Free energy of the two-species Widom–Rowlinson gas on a three-dimensional net with coordination 2, 5 and 7

The infinite net has sites A, B and C in each cell (x,y,z). The bonds are A–A(0,1,0), A–B, A–B(0,−1,0), A–C(0,0,−1), B–B(1,0,0), B–B(0,1,0), B–C and their translates, where a bare letter means cell 0. Each site is empty (0, with n = 0) or holds a particle a or b (n = 1). cᵢⱼ is 1 for two particles of different species and otherwise 0. The Boltzmann weight has a factor (1 − cᵢⱼ) for each bond and (1/5)^nᵢ for each site. Z sums these weights on a box of N sites with free boundaries. Bound p = lim (ln Z)/N, which is −βf per site.

Bounds are rounded outwards (lower ones down, upper ones up), and the gaps between them come from the printed numbers.

Give the states 0, a, b independent probabilities (5/6, 1/6, 0) on every site, which breaks no exclusion. By Gibbs–Bogoliubov, p is at least any state's entropy plus its mean log weight, here 0.4506 + (1/6) ln(1/5), so p ≥ 0.1823.

Order the sites by z, then y, then x, then letter, and write the weight as a product of one factor W per site, which depends on that site and on a few earlier ones, its shield. Summing over the last site turns its W into a number R(shield), and so on backwards, so each site multiplies Z by between min R and max R. Moving a positive factor from some sites in one W to their translates in another leaves p unchanged, and can make R more even. Each site is numbered 0, and its shield 1, 2, … is the first k of its list, but always includes those before the semicolon, with which it interacts.
A: B(0,−1,0), A(0,−1,0), C(0,0,−1); B(−1,0,0), C(0,1,−1), C(0,2,−1), B(1,−1,0), C(0,3,−1)
B: A, B(−1,0,0), B(0,−1,0); B(1,−1,0), C(0,1,−1), C(0,2,−1), C(1,1,−1), B(2,−1,0)
C: B; C(0,−1,0), C(0,−2,0), C(−1,0,0), C(1,−1,0), C(−1,−1,0), C(0,−3,0), C(1,−2,0)
Shield states are listed up to permuting the species. States that break an exclusion within the shield cannot occur, and are left out.

With nothing moved, only the sites that interact with site 0 matter.
A: With the exclusion already obeyed on 1–2, W = (1 − c₀₁)(1 − c₀₂)(1 − c₀₃) · (1/5)^n₀, so R(000) = 1 + 2×1/5 = 7/5, R(0ab) = R(a0b) = R(aab) = 1, and otherwise R = 6/5.
B: With the exclusion already obeyed on 1–3, W = (1 − c₀₁)(1 − c₀₂)(1 − c₀₃) · (1/5)^n₀, so R(000) = 1 + 2×1/5 = 7/5, R(0ab) = R(ab0) = R(aba) = 1, and otherwise R = 6/5.
C: W = (1 − c₀₁) · (1/5)^n₀, so R(0) = 1 + 2×1/5 = 7/5, R(a) = 1 + 1/5 = 6/5.
Hence 1 × 1 × 6/5 ≤ e^(3p) ≤ 7/5 × 7/5 × 7/5, and 0.060 ≤ p ≤ 0.337.

At k = 1, move factors from 2 of A to 0 of A; 1 of A to 0 of B; 2 of B to 0 of B; 1 of C to 0 of B and 1,2 of A to 0,1 of B.
A: With the exclusion already obeyed on 1–2, W = (1 − c₀₁)(1 − c₀₂)(1 − c₀₃) · (1/5)^n₀ · (6/7)^(n₀ − n₁ + n₁n₂ − n₂), so R(000) = 1 + 2×6/35 = 47/35, R(00a) = 1 + 6/35 = 41/35, R(0ab) = R(a0b) = R(aab) = 7/6, and otherwise R = 41/30.
B: With the exclusion already obeyed on 1–3, W = (1 − c₀₁)(1 − c₀₂)(1 − c₀₃) · (1/5)^n₀ · (6/7)^(2n₀ − n₀n₁) · (7/8)^(n₀ − n₂), so R(000) = 1 + 2×9/70 = 44/35, R(00a) = 1 + 9/70 = 79/70, R(0a0) = R(0aa) = 8/7 + 36/245 = 316/245, R(0ab) = R(ab0) = R(aba) = 8/7, R(a00) = R(a0a) = 1 + 3/20 = 23/20, R(aa0) = R(aaa) = 8/7 + 6/35 = 46/35.
C: W = (1 − c₀₁) · (1/5)^n₀ · (7/6)^n₁, and R = 1 + 2×1/5 = 7/5 always.
Hence 7/6 × 79/70 × 7/5 ≤ e^(3p) ≤ 41/30 × 46/35 × 7/5, and 0.203 ≤ p ≤ 0.308.

Next, arbitrary moved factors are optimized for each side separately, the lower one by a local search. The upper bound is then the Markov entropy decomposition, which replaces the entropy per site by that of a site given its shield. Gaps are relative to Δ ≈ 0.270, the midpoint of the best bounds.
k | shield states | p ≥ | p ≤ | gap/Δ | time
1 | 24 | 0.264 | 0.286 | 8.1% | 0.2 s
2 | 27 | 0.264 | 0.286 | 8.1% | 0.2 s
3 | 36 | 0.264 | 0.286 | 8.1% | 0.2 s
4 | 99 | 0.265 | 0.281 | 5.9% | 0.3 s
5 | 294 | 0.2674 | 0.2721 | 1.7% | 0.5 s
6 | 879 | 0.2687 | 0.2715 | 1.0% | 1 s
7 | 2,472 | 0.2688 | 0.2714 | 0.96% | 5 s
8 | 7,008 | 0.2693 | 0.2711 | 0.67% | 14 s

Adding C(0,1,−1) for A, C(0,1,−1) for B and C(1,−1,0) for C at k = 5 divides the gap by 3.4, while adding C(0,−1,0) for C at k = 2 doesn't change it to the digits shown. The Bethe approximation, 0.2697, is not excluded by the bounds. At k = 5, the upper bound is 0.337 with nothing moved, 0.2989 with one-site factors, 0.2725 with pairs and 0.2721 with triples, as with all factors.

The local distribution that attains the k = 8 upper bound has, uncertified, ⟨nᵢ⟩ = 0.202, against 0.167 in the product state. With the weight (1/5)^(nᵢ) changed to w^(nᵢ), the bounds on p are these.
w | product state ≥ | k = 5 ≥ | k = 5 ≤
1/15 | 0.064 | 0.11168 | 0.11209
1/8 | 0.117 | 0.1872 | 0.1890
1/6 | 0.154 | 0.2336 | 0.2369
1/5 | 0.182 | 0.2674 | 0.2721
1/4 | 0.223 | 0.3136 | 0.3209
1/3 | 0.287 | 0.381 | 0.394
1/2 | 0.405 | 0.493 | 0.519